# Anderson's bound from overlapping clusters, with boundary terms: the out-of-plane π electrons of cis-hex-3-ene-1,5-diyne with its C3–C4 bond stretched to 1.55 Å

cis-hex-3-ene-1,5-diyne (C₆H₄, SMILES C#C/C=C\C#C, with its heavy atoms numbered from the left), with its C3–C4 bond stretched from 1.34 to 1.55 Å. Bond lengths in Å: C1–C2, C5–C6 1.20. We keep 6 electrons in 6 atom-centred combinations of RHF/6-31G orbitals, and freeze the other 34. They are 1 = p(C1), 2 = p(C2), 3 = p(C3), 4 = p(C4), 5 = p(C5), 6 = p(C6). Only the Coulomb integrals (pp|qq) are kept, and the mean field of the others is included in h. Off-diagonal elements of h that are smaller than 40 millihartree are dropped.

H = Σ h_pq E_pq + ½ Σ (pq|rs) (E_pq E_rs − δ_qr E_ps), where E_pq = a†_p↑ a_q↑ + a†_p↓ a_q↓. It is defined by these rounded integrals, in units of 5 millihartree, with h_pq = h_qp and (pq|rs) = (qp|rs) = (rs|pq). Any others are zero.
h11 = −258, h22 = −307, h33 = −308, h44 = −308, h55 = −307, h66 = −258, h12 = −37, h23 = −28, h34 = −22, h45 = −28, h56 = −37
(11|11) = 125, (11|22) = 71, (11|33) = 38, (11|44) = 28, (11|55) = 26, (11|66) = 23, (22|22) = 131, (22|33) = 65, (22|44) = 39, (22|55) = 33, (22|66) = 26, (33|33) = 123, (33|44) = 61, (33|55) = 39, (33|66) = 28, (44|44) = 123, (44|55) = 65, (44|66) = 38, (55|55) = 131, (55|66) = 71, (66|66) = 125

Proved bounds are rounded outwards, and the gaps between them come from the printed numbers. Means, estimates and other approximate numbers below are rounded one at a time, so a list of them can miss its exact total in the last digit, and one that shows as zero may just be small. The bounds and gains that are used to compare choices come from unrounded coefficients, so a proof with rounded ones can differ from them. Choices that are combined are tuned again together, so their gains do not simply add.

The aim is to bound the lowest energy E of 6 electrons from below. If H is a sum of terms H_c on small clusters, and each has the lowest level e_c, then every H_c − e_c is a sum of squares, and E ≥ Σ e_c. Let z1 = E_11 − 1 be the excess of electrons in orbital 1, S1 its spin, T12 = E_12 + E_21 a hop and P12 = (E_12² + E_21²)/2 a pair hop, and so on.

## A trial state

For an upper bound use a Gutzwiller state ψ. Start from the determinant with these molecular orbitals, given as unnormalized combinations of orbitals 1 to 6:
two electrons in each of (50, 37, 10, −7, −1, 2), (2, −1, −7, 10, 37, 50) and (−8, 7, 50, 50, 7, −8)
Expand it in occupations of the original orbitals, and multiply each term by g_p for every doubly occupied p, with g = (0.5, 0.95, 0.55, 0.55, 0.95, 0.5).
Summing exactly over its determinants gives ⟨z⟩ ≈ (−0.01, 0.00, 0.00, 0.00, 0.00, −0.01) and E ≤ −1235.36.

## Making H short-ranged

Choose a few clusters so that every hop and exchange integral lies in one, preferring those whose couplings are strong and share an orbital: A = {1, 2, 3}, B = {2, 3, 4}, C = {3, 4, 5} and D = {4, 5, 6}. We allow at most four clusters of three orbitals, and stop sooner if an extra one would add little in that respect.
In terms of the z, H has the constant −1095, the linear terms −9.5 z1 − 7.5 z2 − 15.5 z3 − 15.5 z4 − 7.5 z5 − 9.5 z6, and the repulsion ½ Σ J_pq z_p z_q, with J_pq = (pp|qq). The repulsion reaches beyond the clusters, so split it into a part that fits inside them and a long-ranged part W(z) that is a sum of squares when the charges add up to zero. The more is kept inside, the less is lost with W. Tuned numerically for clusters that share each term equally, and rounded, the part inside is
16 z1² − 0.3 z2² + 24.5 z3² + 24.5 z4² − 0.3 z5² + 16 z6² − 38 z1 z2 − 27.1 z1 z3 − 25.4 z2 z3 − 7.4 z2 z4 + 6.7 z3 z4 − 7.4 z3 z5 − 25.4 z4 z5 − 27.1 z4 z6 − 38 z5 z6
Exact elimination shows that the rest, W, is nonnegative for charges that add up to zero. So W(z − m) ≥ 0 for m = (0, 0, 0, 0, 0, 0), which is near ⟨z⟩ and has the same sum as z. Dropping that square leaves W(z) − W(z − m), which has at most a constant and terms that are linear in z. Since Σ z = 0, we can also take a tuned chemical potential μ = −9.8 from every linear term and put it in the constant, which matters because the number of electrons in a cluster is not fixed. Then
H ≥ −1095 + 0.3 z1 + 2.3 z2 − 5.7 z3 − 5.7 z4 + 2.3 z5 + 0.3 z6 + 16 z1² − 0.3 z2² + 24.5 z3² + 24.5 z4² − 0.3 z5² + 16 z6² − 38 z1 z2 − 27.1 z1 z3 − 25.4 z2 z3 − 7.4 z2 z4 + 6.7 z3 z4 − 7.4 z3 z5 − 25.4 z4 z5 − 27.1 z4 z6 − 38 z5 z6 − 37 T12 − 28 T23 − 22 T34 − 28 T45 − 37 T56

## Equal shares

Divide each term about equally among the clusters that contain it:
HA = 0.3 z1 + 1.1 z2 − 1.9 z3 + 16 z1² − 0.1 z2² + 8.2 z3² − 38 z1 z2 − 37 T12 − 27.1 z1 z3 − 12.7 z2 z3 − 14 T23
HB = 1.2 z2 − 1.9 z3 − 1.9 z4 − 0.2 z2² + 8.2 z3² + 8.2 z4² − 12.7 z2 z3 − 14 T23 − 7.4 z2 z4 + 3.4 z3 z4 − 11 T34
HC = −1.9 z3 − 1.9 z4 + 1.1 z5 + 8.1 z3² + 8.2 z4² − 0.1 z5² + 3.3 z3 z4 − 11 T34 − 7.4 z3 z5 − 12.7 z4 z5 − 14 T45
HD = −1.9 z4 + 1.2 z5 + 0.3 z6 + 8.1 z4² − 0.2 z5² + 16 z6² − 12.7 z4 z5 − 14 T45 − 27.1 z4 z6 − 38 z5 z6 − 37 T56

| cluster | lowest level, rounded down, with its three best numbers of electrons |
| --- | --- |
| A | −56.19 with 3 (doublet); −55.29 with 4 (singlet); −54.2 with 6 (singlet) |
| B | −26.51 with 2 (singlet); −26.46 with 3 (doublet); −26.45 with 4 (singlet) |
| C | −26.39 with 2 (singlet); −26.44 with 3 (doublet); −26.48 with 4 (singlet) |
| D | −56.24 with 3 (doublet); −55.4 with 4 (singlet); −54.3 with 6 (singlet) |

So E ≥ −1095 − 56.19 − 26.51 − 26.48 − 56.24 = −1260.42.

## Where the clusters disagree

The bound can be low because we dropped a square, or because the separate ground states of the clusters fail to fit together into one state of all the electrons. To fit, they must at least agree about the orbitals that they share. We compare seven types of operator on those orbitals: charges, squared charges, products of charges, hops, spin couplings, pair hops and hops times charges, by which we mean (z_p + z_q) T_pq. Here are the means in those ground states, for up to three operators of each type, on which they differ most.

| operator | in each cluster | in ψ |
| --- | --- | --- |
| z2 | −0.01 in A, −0.68 in B | 0.00 |
| z3 | 0.01 in A, −0.07 in B, 0.35 in C | 0.00 |
| z5 | 0.55 in C, −0.01 in D | 0.00 |
| z2² | 0.36 in A, 0.71 in B | 0.35 |
| z3² | 0.09 in A, 0.42 in B, 0.49 in C | 0.27 |
| z4² | 0.44 in B, 0.43 in C, 0.09 in D | 0.27 |
| T23 | 0.66 in A, 1.07 in B | 0.62 |
| S2·S3 | −0.08 in A, −0.12 in B | −0.06 |
| P23 | 0.06 in A, 0.09 in B | 0.04 |
| (z2 + z3) T23 | 0.01 in A, −0.48 in B | 0.00 |
| z3 z4 | −0.26 in B, −0.21 in C | −0.19 |
| T34 | 1.63 in B, 1.50 in C | 1.54 |
| S3·S4 | −0.32 in B, −0.26 in C | −0.47 |
| P34 | 0.26 in B, 0.21 in C | 0.19 |
| (z3 + z4) T34 | −0.29 in B, 0.39 in C | 0.01 |
| z4 z5 | −0.12 in C, −0.06 in D | −0.04 |
| T45 | 1.24 in C, 0.66 in D | 0.62 |
| S4·S5 | −0.17 in C, −0.08 in D | −0.06 |
| P45 | 0.13 in C, 0.06 in D | 0.04 |
| (z4 + z5) T45 | 0.48 in C, 0.01 in D | 0.00 |

Adding x times an operator to one cluster and taking it from another leaves the sum unchanged. To first order it raises the bound by x times the difference of the means, so it should be added where its mean is larger. But that holds only until another level of a cluster becomes its lowest, which can be almost at once, as tuning μ tends to leave two levels nearly tied. So the means are only a guide. Even operators that aren't in H can be moved.

Here is the bound when some types of operator may be moved in the best way, with μ and the split of the repulsion tuned again each time (computed, not proved). With exactly equal shares it is about −1260.26, and all the types together would give about −1245.74. To find which of them matter, add them one at a time, best first. Stop at four, or once all the rest would gain less than 1 millihartree or 8% of the remaining gap to the upper bound. Besides rounding, two things can make a proof fall short of these bounds: its tuning favours small coefficients, and leaves W a safety margin.

Alone: charges, −1260.20; squared charges, −1254.10; products of charges, −1258.39; hops, −1255.81; spin couplings, −1257.87; pair hops, −1258.40; hops times charges, −1260.24. Take the squared charges.

Adding next: charges, −1253.30; products of charges, −1250.63; hops, −1246.59; spin couplings, −1250.19; pair hops, −1250.97; hops times charges, −1253.36. Take the hops.

## A second bound

Tuned again for that choice, and rounded, the part inside is
51 z1² + 49 z2² + 39 z3² + 39 z4² + 49 z5² + 51 z6² + 45 z1 z2 + 10 z1 z3 + 27.1 z2 z3 + 1.1 z2 z4 + 16.1 z3 z4 + 1.1 z3 z5 + 27.1 z4 z5 + 10 z4 z6 + 45 z5 z6
Exact elimination shows that the new W is also nonnegative for charges that add up to zero. With the same m, and μ = −8.1,
H ≥ −1095 − 1.4 z1 + 0.6 z2 − 7.4 z3 − 7.4 z4 + 0.6 z5 − 1.4 z6 + 51 z1² + 49 z2² + 39 z3² + 39 z4² + 49 z5² + 51 z6² + 45 z1 z2 + 10 z1 z3 + 27.1 z2 z3 + 1.1 z2 z4 + 16.1 z3 z4 + 1.1 z3 z5 + 27.1 z4 z5 + 10 z4 z6 + 45 z5 z6 − 37 T12 − 28 T23 − 22 T34 − 28 T45 − 37 T56

Letting the squared charges and hops move, and rounding, gives
HA = −1.4 z1 + 0.3 z2 − 2.5 z3 + 51 z1² + 49.1 z2² − 0.6 z3² + 45 z1 z2 − 37 T12 + 10 z1 z3 + 13.6 z2 z3 − 22 T23
HB = 0.3 z2 − 2.5 z3 − 2.5 z4 − 0.1 z2² + 31.2 z3² + 8.4 z4² + 13.5 z2 z3 − 6 T23 + 1.1 z2 z4 + 8.1 z3 z4 − 11 T34
HC = −2.4 z3 − 2.5 z4 + 0.3 z5 + 8.4 z3² + 31.2 z4² − 0.1 z5² + 8 z3 z4 − 11 T34 + 1.1 z3 z5 + 13.6 z4 z5 − 6 T45
HD = −2.4 z4 + 0.3 z5 − 1.4 z6 − 0.6 z4² + 49.1 z5² + 51 z6² + 13.5 z4 z5 − 22 T45 + 10 z4 z6 + 45 z5 z6 − 37 T56

| cluster | lowest level, rounded down, with its three best numbers of electrons |
| --- | --- |
| A | −56.84 with 2 (singlet); −61.59 with 3 (doublet); −61.65 with 4 (singlet) |
| B | −14.22 with 2 (singlet); −14.24 with 3 (doublet); −14.24 with 4 (singlet) |
| C | −14.24 with 2 (singlet); −14.23 with 3 (doublet); −14.2 with 4 (singlet) |
| D | −56.92 with 2 (singlet); −61.58 with 3 (doublet); −61.55 with 4 (singlet) |

So E ≥ −1095 − 61.65 − 14.24 − 14.24 − 61.58 = −1246.71.

The lower bound is at most 11.35 below the upper bound. Evaluating each nonnegative part in ψ shows where that slack lies.

| part | slack |
| --- | --- |
| the dropped square W(z − m) | 1.65 |
| cluster A, above its lowest level | 2.57 |
| cluster B, above its lowest level | 2.31 |
| cluster C, above its lowest level | 2.32 |
| cluster D, above its lowest level | 2.50 |

## Result

So −1246.71 ≤ E ≤ −1235.36 is proved for this Hamiltonian. The window is 11.35 wide (about 57 millihartree). Diagonalizing in floating point gives E ≈ −1238.10, which isn't part of the proof.

# The same method for 10 electrons in 8 orbitals of the molecule C=C1NS1

The molecule C₂H₃NS (SMILES C=C1NS1, with its heavy atoms numbered from the left). Bond lengths in Å: C1–C2 1.31; C1–H5 1.07; C1–H6 1.08. We keep 10 electrons in 8 atom-centred combinations of RHF/6-31G orbitals, and freeze the other 28. They are 1 = sp(C1→H5), 2 = s(H5), 3 = sp(C1→H6), 4 = s(H6), 5 = sp(N), 6 = p(C1), 7 = p(C2), 8 = p(S). Only the Coulomb integrals (pp|qq) and the larger exchange integrals (pq|pq) are kept, and the mean field of the others is included in h. Off-diagonal elements of h that are smaller than 40 millihartree are dropped.

H = Σ h_pq E_pq + ½ Σ (pq|rs) (E_pq E_rs − δ_qr E_ps), where E_pq = a†_p↑ a_q↑ + a†_p↓ a_q↓. It is defined by these rounded integrals, in units of 10 millihartree, with h_pq = h_qp and (pq|rs) = (qp|rs) = (rs|pq). Any others are zero.
h11 = −367, h22 = −272, h33 = −367, h44 = −272, h55 = −299, h66 = −343, h77 = −308, h88 = −242, h12 = −42, h13 = −7, h24 = −8, h34 = −42, h57 = 11, h58 = 4, h67 = −16, h78 = −9
(11|11) = 81, (11|22) = 50, (11|33) = 65, (11|44) = 37, (11|55) = 18, (11|66) = 61, (11|77) = 32, (11|88) = 17, (22|22) = 82, (22|33) = 37, (22|44) = 25, (22|55) = 14, (22|66) = 38, (22|77) = 23, (22|88) = 15, (33|33) = 80, (33|44) = 50, (33|55) = 19, (33|66) = 61, (33|77) = 32, (33|88) = 16, (44|44) = 82, (44|55) = 17, (44|66) = 38, (44|77) = 23, (44|88) = 13, (55|55) = 79, (55|66) = 19, (55|77) = 31, (55|88) = 25, (66|66) = 61, (66|77) = 34, (66|88) = 17, (77|77) = 65, (77|88) = 27, (88|88) = 48
(13|13) = 7, (16|16) = 7, (36|36) = 7

The aim is to bound the lowest energy E of 10 electrons from below.

## A trial state

For an upper bound use a Gutzwiller state ψ. Start from the determinant with these molecular orbitals, given as unnormalized combinations of orbitals 1 to 8:
two electrons in each of (25, 18, 0, 0, 0, 0, 0, 0), (0, 0, 10, 7, 0, 0, 0, 0), (0, 0, 0, 0, 25, 2, −2, 0), (0, 0, 0, 0, −1, 50, 34, 1) and (0, 0, 0, 0, 0, −5, 4, 50)
Expand it in occupations of the original orbitals, and multiply each term by g_p for every doubly occupied p, with g = (0.7, 1, 0.7, 1, 0.65, 0.45, 0.95, 0.75).
Summing exactly over its determinants gives ⟨z⟩ ≈ (0.12, −0.12, 0.15, −0.15, 0.96, 0.04, 0.04, 0.97) and E ≤ −1909.49.

## Making H short-ranged

Choose a few clusters so that every hop and exchange integral lies in one, preferring those whose couplings are strong and share an orbital: A = {1, 2, 3, 4}, B = {1, 2, 3, 6} and C = {5, 6, 7, 8}. We allow at most three clusters of four orbitals, and stop sooner if an extra one would add little in that respect.
In terms of the z, H has the constant −1626.5, the linear terms −53.5 z1 − 29 z2 − 54 z3 − 28 z4 − 116.5 z5 − 51.5 z6 − 73.5 z7 − 88 z8, and the repulsion ½ Σ J_pq z_p z_q, with J_pq = (pp|qq) − ½ (pq|pq) for p ≠ q and J_pp = (pp|pp). An exchange integral also contributes (pq|pq)(P_pq − 2 S_p·S_q). The repulsion reaches beyond the clusters, so split it into a part that fits inside them and a long-ranged part W(z) that is a sum of squares when the charges add up to zero. Tuned numerically for clusters that share each term equally, and rounded, the part inside is
7.9 z1² + 20.2 z2² + 9.3 z3² + 24.2 z4² + 28.6 z5² + 8.8 z6² + 25.4 z7² + 14.2 z8² − 1.9 z1 z2 − 1.3 z1 z3 − 8.6 z1 z4 + 5.1 z1 z6 − 12.4 z2 z3 − 9.9 z2 z4 − 3 z2 z6 + 4.9 z3 z4 + 6.2 z3 z6 + 0.8 z5 z6 + 18.8 z5 z7 + 7.3 z5 z8 + 7.4 z6 z7 + 1.7 z6 z8 + 19 z7 z8
Exact elimination shows that the rest, W, is nonnegative for charges that add up to zero. So W(z − m) ≥ 0 for m = (0.1, −0.1, 0.1, −0.1, 1, 0, 0, 1), which is near ⟨z⟩ and has the same sum as z. Dropping that square leaves W(z) − W(z − m), which has at most a constant and terms that are linear in z. Since Σ z = 2, we can also take a tuned chemical potential μ = 1.5 from every linear term and put it in the constant, which matters because the number of electrons in a cluster is not fixed. Then
H ≥ −1663.066 − 16.95 z1 + 0.98 z2 − 17.53 z3 + 2.72 z4 − 77.9 z5 − 17.03 z6 − 53 z7 − 51.7 z8 + 7.9 z1² + 20.2 z2² + 9.3 z3² + 24.2 z4² + 28.6 z5² + 8.8 z6² + 25.4 z7² + 14.2 z8² − 1.9 z1 z2 − 1.3 z1 z3 − 8.6 z1 z4 + 5.1 z1 z6 − 12.4 z2 z3 − 9.9 z2 z4 − 3 z2 z6 + 4.9 z3 z4 + 6.2 z3 z6 + 0.8 z5 z6 + 18.8 z5 z7 + 7.3 z5 z8 + 7.4 z6 z7 + 1.7 z6 z8 + 19 z7 z8 − 42 T12 − 7 T13 − 14 S1·S3 + 7 P13 − 14 S1·S6 + 7 P16 − 8 T24 − 42 T34 − 14 S3·S6 + 7 P36 + 11 T57 + 4 T58 − 16 T67 − 9 T78

## Equal shares

Divide each term about equally among the clusters that contain it:
HA = −8.5 z1 + 0.5 z2 − 8.8 z3 + 2.72 z4 + 4 z1² + 10.1 z2² + 4.7 z3² + 24.2 z4² − 0.9 z1 z2 − 21 T12 − 0.7 z1 z3 − 3.5 T13 − 7 S1·S3 + 3.5 P13 − 8.6 z1 z4 − 6.2 z2 z3 − 9.9 z2 z4 − 8 T24 + 4.9 z3 z4 − 42 T34
HB = −8.45 z1 + 0.48 z2 − 8.73 z3 − 8.5 z6 + 3.9 z1² + 10.1 z2² + 4.6 z3² + 4.4 z6² − z1 z2 − 21 T12 − 0.6 z1 z3 − 3.5 T13 − 7 S1·S3 + 3.5 P13 + 5.1 z1 z6 − 14 S1·S6 + 7 P16 − 6.2 z2 z3 − 3 z2 z6 + 6.2 z3 z6 − 14 S3·S6 + 7 P36
HC = −77.9 z5 − 8.53 z6 − 53 z7 − 51.7 z8 + 28.6 z5² + 4.4 z6² + 25.4 z7² + 14.2 z8² + 0.8 z5 z6 + 18.8 z5 z7 + 11 T57 + 7.3 z5 z8 + 4 T58 + 7.4 z6 z7 − 16 T67 + 1.7 z6 z8 + 19 z7 z8 − 9 T78

| cluster | lowest level, rounded down, with its three best numbers of electrons |
| --- | --- |
| A | −85.64 with 3 (doublet); −109.53 with 4 (singlet); −93.85 with 5 (doublet) |
| B | −40.5 with 4 (singlet); −40.45 with 5 (doublet); −38.42 with 6 (singlet) |
| C | −86.77 with 5 (doublet); −106.89 with 6 (singlet); −94.99 with 7 (doublet) |

So E ≥ −1663.066 − 109.53 − 40.5 − 106.89 = −1919.986.

## Where the clusters disagree

The bound can be low because we dropped a square, or because the separate ground states of the clusters fail to fit together into one state of all the electrons. Here are the means in those ground states, for up to three operators of each type, on which they differ most.

| operator | in each cluster | in ψ |
| --- | --- | --- |
| z6 | −0.08 in B, −0.02 in C | 0.04 |
| z3² | 0.44 in A, 0.99 in B | 0.43 |
| z6² | 1.00 in B, 0.35 in C | 0.30 |
| z1 z3 | 0.00 in A, 0.04 in B | 0.02 |
| T13 | −0.11 in A, 0.21 in B | 0.00 |
| P13 | 0.00 in A, 0.03 in B | 0.00 |
| z2 z3 | 0.00 in A, −0.04 in B | −0.02 |
| P23 | 0.00 in A, 0.03 in B | 0.00 |
| (z2 + z3) T23 | 0.00 in A, −0.10 in B | 0.00 |

Here is the bound when some types of operator may be moved in the best way, with μ and the split of the repulsion tuned again each time (computed, not proved). With exactly equal shares it is about −1919.75, and all the types together would give about −1918.87.

Alone: charges, −1919.72; squared charges, −1919.71; products of charges, −1919.70; hops, −1919.15; spin couplings, −1919.66; pair hops, −1919.71; hops times charges, −1919.70. Take the hops.

## A second bound

Tuned again for that choice, and rounded, the part inside is
5.7 z1² + 17.8 z2² + 8.4 z3² + 24 z4² + 28.4 z5² + 8.7 z6² + 24.9 z7² + 14.5 z8² − 6.5 z1 z2 − 6.7 z1 z4 + 5 z1 z6 − 11.2 z2 z3 − 8.2 z2 z4 − 3 z2 z6 + 4 z3 z4 + 5.7 z3 z6 + 0.6 z5 z6 + 17.8 z5 z7 + 7.1 z5 z8 + 7 z6 z7 + 2.2 z6 z8 + 18.7 z7 z8
Exact elimination shows that the new W is also nonnegative for charges that add up to zero. With the same m, and μ = 1,
H ≥ −1664.169 − 16.41 z1 + 1.51 z2 − 16.95 z3 + 3.25 z4 − 76.8 z5 − 16.77 z6 − 51.2 z7 − 51.6 z8 + 5.7 z1² + 17.8 z2² + 8.4 z3² + 24 z4² + 28.4 z5² + 8.7 z6² + 24.9 z7² + 14.5 z8² − 6.5 z1 z2 − 6.7 z1 z4 + 5 z1 z6 − 11.2 z2 z3 − 8.2 z2 z4 − 3 z2 z6 + 4 z3 z4 + 5.7 z3 z6 + 0.6 z5 z6 + 17.8 z5 z7 + 7.1 z5 z8 + 7 z6 z7 + 2.2 z6 z8 + 18.7 z7 z8 − 42 T12 − 7 T13 − 14 S1·S3 + 7 P13 − 14 S1·S6 + 7 P16 − 8 T24 − 42 T34 − 14 S3·S6 + 7 P36 + 11 T57 + 4 T58 − 16 T67 − 9 T78

Letting the hops move, and rounding, gives
HA = −8.2 z1 + 0.8 z2 − 8.5 z3 + 3.25 z4 + 2.9 z1² + 8.9 z2² + 4.2 z3² + 24 z4² − 3.3 z1 z2 − 20.4 T12 − 7.2 T13 − 7 S1·S3 + 3.5 P13 − 6.7 z1 z4 − 5.6 z2 z3 + 0.1 T23 − 8.2 z2 z4 − 8 T24 + 4 z3 z4 − 42 T34
HB = −8.21 z1 + 0.71 z2 − 8.45 z3 − 8.4 z6 + 2.8 z1² + 8.9 z2² + 4.2 z3² + 4.3 z6² − 3.2 z1 z2 − 21.6 T12 + 0.2 T13 − 7 S1·S3 + 3.5 P13 + 5 z1 z6 − 14 S1·S6 + 7 P16 − 5.6 z2 z3 − 0.1 T23 − 3 z2 z6 + 5.7 z3 z6 − 14 S3·S6 + 7 P36
HC = −76.8 z5 − 8.37 z6 − 51.2 z7 − 51.6 z8 + 28.4 z5² + 4.4 z6² + 24.9 z7² + 14.5 z8² + 0.6 z5 z6 + 17.8 z5 z7 + 11 T57 + 7.1 z5 z8 + 4 T58 + 7 z6 z7 − 16 T67 + 2.2 z6 z8 + 18.7 z7 z8 − 9 T78

| cluster | lowest level, rounded down, with its three best numbers of electrons |
| --- | --- |
| A | −86.97 with 3 (doublet); −108.01 with 4 (singlet); −94.67 with 5 (doublet) |
| B | −41.34 with 4 (singlet); −41.26 with 5 (doublet); −39.59 with 6 (singlet) |
| C | −85.96 with 5 (doublet); −105.81 with 6 (singlet); −93.58 with 7 (doublet) |

So E ≥ −1664.169 − 108.01 − 41.34 − 105.81 = −1919.329.

The lower bound is at most 9.84 below the upper bound.

| part | slack |
| --- | --- |
| the dropped square W(z − m) | 3.11 |
| cluster A, above its lowest level | 0.27 |
| cluster B, above its lowest level | 6.05 |
| cluster C, above its lowest level | 0.40 |
| rounding of the total and of the rows above | 0.01 |

## Result

So, rounding outwards, −1919.33 ≤ E ≤ −1909.49 is proved for this Hamiltonian. The window is 9.84 wide (about 98 millihartree). Diagonalizing in floating point gives E ≈ −1910.30, which isn't part of the proof.